A bound from hypervirial identities for an octic potential in five dimensions

(a) A particle in five dimensions has H = −∇² + V with V = r⁸/2 + r⁴/2 + r² (ħ²/2m = 1). E₀ is its lowest energy. Bound E₀ from below using only the relations between the moments of an eigenstate.
(b) As in (a), with V = 9r⁸ + r⁴/2 + r².

Bounds are rounded outwards (lower ones down, upper ones up). Gaps and percentages come from the rounded numbers as printed.

(a) The ground state has no node, so work among radial states. Here ∇²ψ = ψ″ + 4ψ′/r, with weight r⁴.

In an eigenstate the commutator of H with rⁿ⁺¹ d/dr averages to zero. Eliminating ψ′² by the equation of motion leaves E⟨rⁿ⟩ = ⟨rⁿV + rⁿ⁺¹V′/(2n + 2)⟩ − (n(n − 3)(n + 3)/(4(n + 1)))⟨rⁿ⁻²⟩. A combination of these reads E⟨w⟩ = ⟨wU⟩, and if its weight w(r) is positive then E ≥ inf U.

Here
  n = 2: E⟨r²⟩ = ⟨7r¹⁰/6 + 5r⁶/6 + 4r⁴/3 + 5/6⟩
The weight w = r² gives wU = 7r¹⁰/6 + 5r⁶/6 + 4r⁴/3 + 5/6, and
  r²(U − 2) = 7r¹⁰/6 + 5r⁶/6 + 4r⁴/3 − 2r² + 5/6 = (6/5)(r² − 5/6)² + 7r¹⁰/6 + 5r⁶/6 + 2r⁴/15 ≥ 0
so E₀ ≥ 2.

Add
  n = 4: E⟨r⁴⟩ = ⟨9r¹²/10 + 7r⁸/10 + 6r⁶/5 − 7r²/5⟩
  n = 6: E⟨r⁶⟩ = ⟨11r¹⁴/14 + 9r¹⁰/14 + 8r⁸/7 − 81r⁴/14⟩
The weight w = r⁶ − 13r⁴/4 + 11r²/4 = r²(r² − 13/8)² + 7r²/64 gives wU = 11r¹⁴/14 − 117r¹²/40 + 647r¹⁰/168 − 317r⁸/280 − 193r⁶/120 − 89r⁴/42 + 91r²/20 + 55/24, and
  r²(4r⁴ − 13r² + 11)(U − 16/3) = 22r¹⁴/7 − 117r¹²/10 + 647r¹⁰/42 − 317r⁸/70 − 833r⁶/30 + 426r⁴/7 − 607r²/15 + 55/6 = (r² − 1/2)²[r²(r² − 3/2)²(22r⁴/7 + 61r²/70 + 337/210) + (2741/420)(r² − 9/4)² + 31r²/210 + 413/320] + 297r²/1120 + 7853/13440 ≥ 0
so E₀ ≥ 16/3 > 5.33.

Upper bound. The mean energy of any trial state is at least E₀. The state ψ = e^(−ar²/2) has ⟨rⁿ⁺²⟩/⟨rⁿ⟩ = (n + 5)/(2a), and kinetic energy 5a/2. So ⟨H⟩ = 5a/2 + 3465/(32a⁴) + 35/(8a²) + 5/(2a), which has a minimum near a = 2.97, and a = 3 gives E₀ ≤ 15/2 + 385/288 + 35/72 + 5/6 = 325/32 < 10.16.

A more flexible state does better. Take ψ = (1 + 4r²/3)φ with φ = e^(−2r²), so that ψ′/φ = −16r³/3 − 4r/3. Averaging over the normalized φ², ⟨rⁿ⁺²⟩/⟨rⁿ⟩ = (n + 5)/8, so ⟨r²⟩ = 5/8, ⟨r⁴⟩ = 35/64, ⟨r⁶⟩ = 315/512, ⟨r⁸⟩ = 3465/4096, ⟨r¹⁰⟩ = 45045/32768 and ⟨r¹²⟩ = 675675/262144. Then
  norm = ⟨16r⁴/9 + 8r²/3 + 1⟩ = 35/36 + 5/3 + 1 = 131/36
  kinetic = ⟨256r⁶/9 + 128r⁴/9 + 16r²/9⟩ = 35/2 + 70/9 + 10/9 = 475/18
  potential = ⟨8r¹²/9 + 4r¹⁰/3 + 25r⁸/18 + 28r⁶/9 + 19r⁴/6 + r²⟩ = 75075/32768 + 15015/8192 + 9625/8192 + 245/128 + 665/384 + 5/8 = 940745/98304
and E₀ ≤ (475/18 + 940745/98304)/(131/36) < 9.89.

So 5.33 ≤ E₀ ≤ 9.89, a gap of 47% of the zero-point energy. Numerically (uncertified) E₀ ≈ 9.774. On the same scale the lower bounds 2.00 and 5.33 miss it by 80% and 45%, and the upper bounds 10.16 and 9.89 by 3.9% and 1.2%.

(b) Here
  n = 2: E⟨r²⟩ = ⟨21r¹⁰ + 5r⁶/6 + 4r⁴/3 + 5/6⟩
The weight w = r² gives wU = 21r¹⁰ + 5r⁶/6 + 4r⁴/3 + 5/6, and
  r²(U − 133/54) = 21r¹⁰ + 5r⁶/6 + 4r⁴/3 − 133r²/54 + 5/6 = (r² − 1/3)²(21r⁶ + 14r⁴ + 47r²/6 + 5) + 5/18 ≥ 0
so E₀ ≥ 133/54 > 2.46.

Add
  n = 4: E⟨r⁴⟩ = ⟨81r¹²/5 + 7r⁸/10 + 6r⁶/5 − 7r²/5⟩
  n = 6: E⟨r⁶⟩ = ⟨99r¹⁴/7 + 9r¹⁰/14 + 8r⁸/7 − 81r⁴/14⟩
The weight w = r⁶ − 15r⁴/8 + 15r²/16 = r²(r² − 15/16)² + 15r²/256 gives wU = 99r¹⁴/7 − 243r¹²/8 + 2277r¹⁰/112 − 19r⁸/112 − 47r⁶/32 − 127r⁴/28 + 21r²/8 + 25/32, and
  r²(16r⁴ − 30r² + 15)(U − 607/80) = 1584r¹⁴/7 − 486r¹² + 2277r¹⁰/7 − 19r⁸/7 − 1449r⁶/10 + 8683r⁴/56 − 1149r²/16 + 25/2 = (r² − 1/2)²[(r² − 5/6)²(1584r⁶/7 + 822r⁴/7 + 333r²/7 + 1448/21) + 1874r²/315 + 1327/1890] + (891/70)(r² − 1/6)² ≥ 0
so E₀ ≥ 607/80 > 7.58.

Upper bound. The state ψ = e^(−ar²/2) has ⟨rⁿ⁺²⟩/⟨rⁿ⟩ = (n + 5)/(2a), and kinetic energy 5a/2. So ⟨H⟩ = 5a/2 + 31185/(16a⁴) + 35/(8a²) + 5/(2a), which has a minimum near a = 5.07, and a = 5 gives E₀ ≤ 25/2 + 6237/2000 + 7/40 + 1/2 = 32587/2000 < 16.30.

A more flexible state does better. Take ψ = (1 + 9r²/2)φ with φ = e^(−15r²/4), so that ψ′/φ = 3r/2 − 135r³/4. Averaging over the normalized φ², ⟨rⁿ⁺²⟩/⟨rⁿ⟩ = (n + 5)/15, so ⟨r²⟩ = 1/3, ⟨r⁴⟩ = 7/45, ⟨r⁶⟩ = 7/75, ⟨r⁸⟩ = 77/1125, ⟨r¹⁰⟩ = 1001/16875 and ⟨r¹²⟩ = 1001/16875. Then
  norm = ⟨81r⁴/4 + 9r² + 1⟩ = 63/20 + 3 + 1 = 143/20
  kinetic = ⟨18225r⁶/16 − 405r⁴/4 + 9r²/4⟩ = 1701/16 − 63/4 + 3/4 = 1461/16
  potential = ⟨729r¹²/4 + 81r¹⁰ + 153r⁸/8 + 99r⁶/4 + 19r⁴/2 + r²⟩ = 27027/2500 + 3003/625 + 1309/1000 + 231/100 + 133/90 + 1/3 = 947057/45000
and E₀ ≤ (1461/16 + 947057/45000)/(143/20) < 15.72.

So 7.58 ≤ E₀ ≤ 15.72, a gap of 53% of the zero-point energy. Numerically (uncertified) E₀ ≈ 15.427. On the same scale the lower bounds 2.46 and 7.58 miss it by 84% and 51%, and the upper bounds 16.30 and 15.72 by 5.7% and 1.9%.